Contact forces on a line: energy bounds for AABBC with masses 2 : 2 : 1

Particles on a continuous line, at zero total momentum, have H = Σpᵢ²/2mᵢ − Σgᵢⱼ δ(xᵢ − xⱼ), with ħ = 1, masses m_A = 2, m_B = 2 and m_C = 1, and couplings g_AA = −1, g_AB = 4, g_AC = 3, g_BB = 3 and g_BC = 4. Like particles are bosons. Bound the bottom E of the spectrum of AABBC, and test its stability.

Bounds given as decimals are rounded outwards (lower ones down, upper ones up), and decimal values of ε down. Percentages come from the printed numbers.

Pairs. If the kinetic energy is shared out as Σaᵢⱼpᵢⱼ², with pᵢⱼ conjugate to xᵢ − xⱼ, each attractive pair contributes at least −g²/4a. With μ the reduced mass, the naive a = 1/(8μ) drops the pairs' overall motion, and Hall and Post's a = (mᵢ + mⱼ)/(2μΣm) does not. Their optimized version also mixes spectators' momenta into each pᵢⱼ (particles are numbered alphabetically). Percentages are gaps to the best upper bound, relative to its size.
The attractive pairs AB, AC, BB and BC get a = (1/8, 3/16, 1/8, 3/16) and E ≥ 4 × (−32) + 2 × (−12) − 18 + 2 × (−64/3) = −638/3 (132%), or a = (2/9, 1/4, 2/9, 1/4) and E ≥ 4 × (−18) + 2 × (−9) − 81/8 + 2 × (−16) = −1057/8 (44%). With p₁₃ = (p₁ − p₃)/2 − (2/17)p₂ − (1/34)p₄ − (1/17)p₅, p₁₅ = (p₁ − p₅)/2 + (1/16)p₂ + (5/48)(p₃ + p₄), p₃₄ = (p₃ − p₄)/2 and p₃₅ = (p₃ − p₅)/2 + (7/44)(p₁ + p₂) + (3/22)p₄, the shares can be a = (0.26402, 0.24427, 0.18673, 0.30018), rounded down, and E ≥ −117.73 (29%).

Orderings. Cut space into the orderings of the particles, and split each contact's g into shares y and y′ for the two orderings that meet there. In one ordering, give the particles numbers u that step up by y from left to right. Completing the squares |∂ᵢΨ + 2mᵢuᵢΨ|², with Σmu shifted to 0, absorbs those shares and leaves the energy ε = −2[Σmu² − (Σmu)²/Σm], so E ≥ min ε. One choice is y = g/2. Another is Barta's, 2mᵢuᵢ = −∂ᵢ ln ψ for ψ = exp(−Σκᵢⱼ|xᵢ − xⱼ|) with κ = μg, and then ε is ψ's local energy. Mirror images are counted together.
Here κ = −1 (AA), 4 (AB), 2 (AC), 3 (BB) and 8/3 (BC).
ordering | ε for y = g/2 | 2mu from ψ | its ε
AABBC | −526/9 | −9, −11, 7/3, 25/3, 28/3 | −1015/9
AABCB | −95 | −9, −11, 7/3, 4, 41/3 | −959/9
AACBB | −70 | −9, −11, −4/3, 23/3, 41/3 | −1015/9
ABABC | −1120/9 | −9, −17/3, −3, 25/3, 28/3 | −823/9
ABACB | −1177/9 | −9, −17/3, −3, 4, 41/3 | −767/9
ABBAC | −874/9 | −9, −17/3, 1/3, 5, 28/3 | −703/9
ABBCA | −1033/9 | −9, −17/3, 1/3, 16/3, 9 | −565/9
ABCAB | −1234/9 | −9, −17/3, 0, 1, 41/3 | −677/9
ABCBA | −160 | −9, −17/3, 0, 17/3, 9 | −509/9
ACABB | −925/9 | −9, −16/3, −7, 23/3, 41/3 | −973/9
ACBAB | −135 | −9, −16/3, −1/3, 1, 41/3 | −733/9
BAABC | −50 | −41/3, −1, −3, 25/3, 28/3 | −991/9
BAACB | −487/9 | −41/3, −1, −3, 4, 41/3 | −935/9
BABAC | −116 | −41/3, −1, 1/3, 5, 28/3 | −871/9
BACAB | −116 | −41/3, −1, 0, 1, 41/3 | −845/9
BBAAC | −370/9 | −41/3, −23/3, 7, 5, 28/3 | −1111/9
Halving is limited by ABCBA, where u = (0, 2, 4, 6, 8) and E ≥ −2[224 − 36²/9] = −160 (75%). Barta's choice is limited by BBAAC, and gives E ≥ −1111/9 (35%).

Best shares. Maximizing min ε, with y + y′ ≥ g at each contact, is a convex problem, whose solution is rounded here. The last column compares its multipliers with the orderings' probabilities in the best one-term trial state, each rounded so that they add up to 1.
ordering | y | ε | probability
AABBC | −0.5, 2.823, 1.5, 2.507 | −92.18 | 0.081 / 0.074
AABCB | −0.5, 2.741, 1.591, 1.493 | −92.17 | 0.053 / 0.050
AACBB | −0.5, 1.725, 2.409, 1.5 | −92.16 | 0.047 / 0.043
ABABC | 1.139, 1.177, 2.304, 2.449 | −92.16 | 0.089 / 0.088
ABACB | 1.074, 1.259, 2.186, 1.551 | −92.17 | 0.057 / 0.059
ABBAC | 1.433, 1.5, 1.696, 2.635 | −92.15 | 0.094 / 0.099
ABBCA | 1.621, 1.5, 2.474, 0.365 | −92.18 | 0.071 / 0.087
ABCAB | 1.275, 1.672, 0.814, 2.495 | −92.16 | 0.058 / 0.063
ABCBA | 1.505, 1.526, 1.526, 1.505 | −92.13 | 0.033 / 0.041
ACABB | 0.043, 1.275, 2.804, 1.5 | −92.15 | 0.057 / 0.054
ACBAB | 0.197, 2.328, 1.196, 2.379 | −92.15 | 0.063 / 0.067
BAABC | 2.861, −0.5, 2.677, 2.322 | −92.18 | 0.074 / 0.068
BAACB | 2.926, −0.5, 2.386, 1.678 | −92.13 | 0.047 / 0.046
BABAC | 2.567, 0.921, 1.323, 2.803 | −92.18 | 0.081 / 0.076
BACAB | 2.725, 0.614, 0.614, 2.725 | −92.21 | 0.025 / 0.024
BBAAC | 1.5, 3.079, −0.5, 2.957 | −92.19 | 0.070 / 0.061
So E ≥ −92.21, and with six decimals in y, E ≥ −92.17 (0.72%, 0.1 s).

Upper bounds. The state exp(−Σ c × gap between neighbours) is continuous if each rate c depends only on the two groups that the gap separates, and an ordering then has weight Π1/c, as does its mirror image.
Barta's ψ has c = 9 (A|ABBC), 41/3 (B|AABC), 28/3 (C|AABB), 20 (AA|BBC), 44/3 (AB|ABC), 43/3 (AC|ABB), 64/3 (BB|AAC) and 53/3 (BC|AAB), and the weighted mean of its ε gives E ≤ −89.83. Rates (10, 13, 8.8, 19, 16, 15, 20, 17) give −91.06, and a sum of six such terms gives −91.51 (13 s).

Result. The same method bounds the fragments, whose energies are the break-up thresholds. For the whole cluster, −92.17 ≤ E ≤ −91.51. The thresholds obey E(ABBC) ≥ −56.01, E(AABB) ≥ −49.80, E(AABC) ≥ −36.97 and E(ABB) + E(AC) ≥ −30.09, and the rest are no lower than the last, so AABBC is stable by at least 35.